A spin-1 Coulomb problem with Rashba coupling, in an in-plane Zeeman field

In effective atomic units, H = ½p² + 3(S_xp_y − S_yp_x) − S_x − 1/r, with spin-1 matrices S. Enclose E, the second level with even parity under x → −x combined with 2S_x² − 1, in the 2D continuum.

Bounds are rounded outwards (lower ones down, upper ones up), and each ε up to which W ≥ 0 is proved is rounded down. Gaps and percentages come from the printed numbers.

Without the attraction, H₀ has the lowest band ½p² − √((3p_y − 1)² + (3p_x)²). At its minimum the spin lies along the field, and the energy is E₀ = −3²/2 − 1 = −5.5. Below, a label (m, spin) stands for its normalized projection on the mirror sector, so that m = 0 with +1 has the spinor (|+1⟩ + |−1⟩)/√2.

Giving 0.195p² to the attraction puts its second level in this sector, n = 1/2, at −2/0.39. Then the band of H₀ − 0.195p² starts at −3²/1.22 − 1 = −511/61. Together, E ≥ −13.506.

To prove E ≥ ε, show that H − ε has at most one negative eigenvalue. For a share t of the kinetic energy, write H − ε = [t(p² + λ²)/2 − 1/r] + W. The bracket is diagonal in the Sturmians, which are Coulomb functions with the common exponent λ and ⟨1/r⟩ = 1. Its entries are tλn − 1, with n = radial nodes + |m| + ½, so only the first few are negative. If W ≥ 0, then W ≥ WP(PWP)⁻¹PW for any projector P (Aronszajn), and with P on a few Sturmians that leaves a finite matrix. For one function φ, with w = ⟨s, Wφ⟩ on each Sturmian s, the determinant changes sign, so that one negative eigenvalue is lifted, if ⟨φ, Wφ⟩ + Σw²/(tλn − 1) < 0. Sturmians left out of a table have w = 0.

Take t = 0.26, λ = 4 and ε = −9.5. Then the band of H₀ − 0.13p² starts at −3²/1.48 − 1 = −262/37. That is at least ε + tλ²/2 = −7.42, so W ≥ 0. For the single Sturmian φ with n, m, spin = 1/2, 0, +1,
  Wφ = [1.48/r + 1.5 + 3(S_xp_y − S_yp_x) − S_x]φ.
The table has each operator's element between s and φ at λ = 1. By scaling, w is their sum with the weights 1.5/4 = 0.375, 3 and −1/4 = −0.25, plus 1.48 for s = φ.
s (n, m, spin) | overlap | S_xp_y − S_yp_x | S_x | w | tλn − 1 | w²/(tλn − 1)
1/2, 0, +1 | 1/2 | 0 | 0 | 1.6675 | −0.48 | −5.7928
1/2, 0, 0 | 0 | 0 | 1/2 | −0.12500 | −0.48 | −0.032552
3/2, 0, +1 | −1/2 | 0 | 0 | −0.18750 | 0.56 | 0.062779
3/2, 0, 0 | 0 | 0 | −1/2 | 0.12500 | 0.56 | 0.027902
3/2, 1, 0 | 0 | 1/2 | 0 | 1.5000 | 0.56 | 4.0179
The last column and ⟨φ, Wφ⟩ = 1.6675 add up to −0.049 < 0. That lifts one of the two negative eigenvalues, so E ≥ −9.5.

Now P takes all Sturmians with n ≤ N. The upper bound is Rayleigh–Ritz's in the same shells, with its own λ, and both are checked in interval arithmetic.
N | functions | λ | t | lower | upper | gap/binding | seconds, given λ
1/2 | 2 | 4 | 0.26 | −9.3 | −1.0 | 6.2 | 0.009
3/2 | 7 | 4 | 0.19 | −8.1 | −4.7 | 2.5 | 0.009
5/2 | 15 | 4 | 0.14 | −7.42 | −6.47 | 0.71 | 0.01
9/2 | 40 | 4 | 0.108 | −6.920 | −6.802 | 0.088 | 0.02
13/2 | 77 | 4 | 0.103 | −6.8487 | −6.8359 | 0.0095 | 0.02
19/2 | 155 | 4 | 0.1 | −6.84132 | −6.84071 | 4.5e-4 | 0.03
27/2 | 301 | 4 | 0.1 | −6.8409904 | −6.8409786 | 8.8e-6 | 0.1
39/2 | 610 | 3 | 0.13 | −6.840984264 | −6.840984230 | 2.5e-8 | 0.5
The binding energy obeys 1.340984230 ≤ E₀ − E ≤ 1.340984264, and relative gaps use its lower end. The earlier lower bounds fall short of the best upper one by 497% (shared kinetic energy) and 198% (one-function projection).

Keeping only the lowest angular momenta, at N = 19/2 and the same λ, with t searched afresh:
max abs(m) | its weight in ψ at N = 39/2 (uncertified) | lower | upper
0 | 0.3844 | −9.2 | −1.1
1 | 0.4158 | −7.50 | −5.3
2 | 0.1733 | −6.98 | −6.760
3 | 0.0241 | −6.853 | −6.8331
4 | 0.0022 | −6.84178 | −6.84011

At N = 19/2 and λ = 4, a small t leaves more Sturmians with tλn < 1, and a large t makes W ≥ 0 fail sooner:
t | 1/(tλ) | W ≥ 0 is proved up to ε = | lower
0.01 | 25.0 | −5.626 | none found
0.03 | 8.33 | −5.880 | −6.855
0.06 | 4.17 | −6.268 | −6.8424
0.1 | 2.50 | −6.800 | −6.84132
0.2 | 1.25 | −8.225 | −8.23

The best Ritz function's moments (uncertified) are ⟨1/r⟩ ≈ 3.93, ⟨r⟩ ≈ 0.500, ⟨S_xp_y − S_yp_x⟩ ≈ −3.45 and ⟨S_x⟩ ≈ −0.300.

Other levels, bounded the same way:
sector | level | lower | upper | level − E ≥ | ≤
odd mirror parity | 1 | −7.2596 | −7.2595 | −0.4187 | −0.4185
even mirror parity | 1 | −8.6344 | −8.6342 | −1.7935 | −1.7932

Varying the Zeeman field:
Zeeman field | E₀ | binding at least | at most
0 | −4.5 | 2.6163 | 2.6165
0.5 | −5 | 2.0175 | 2.0177
1 | −5.5 | 1.3409 | 1.3410
2 | −6.5 | 0.5626 | 0.5638
4 | −8.5 | 0.3849 | 0.3937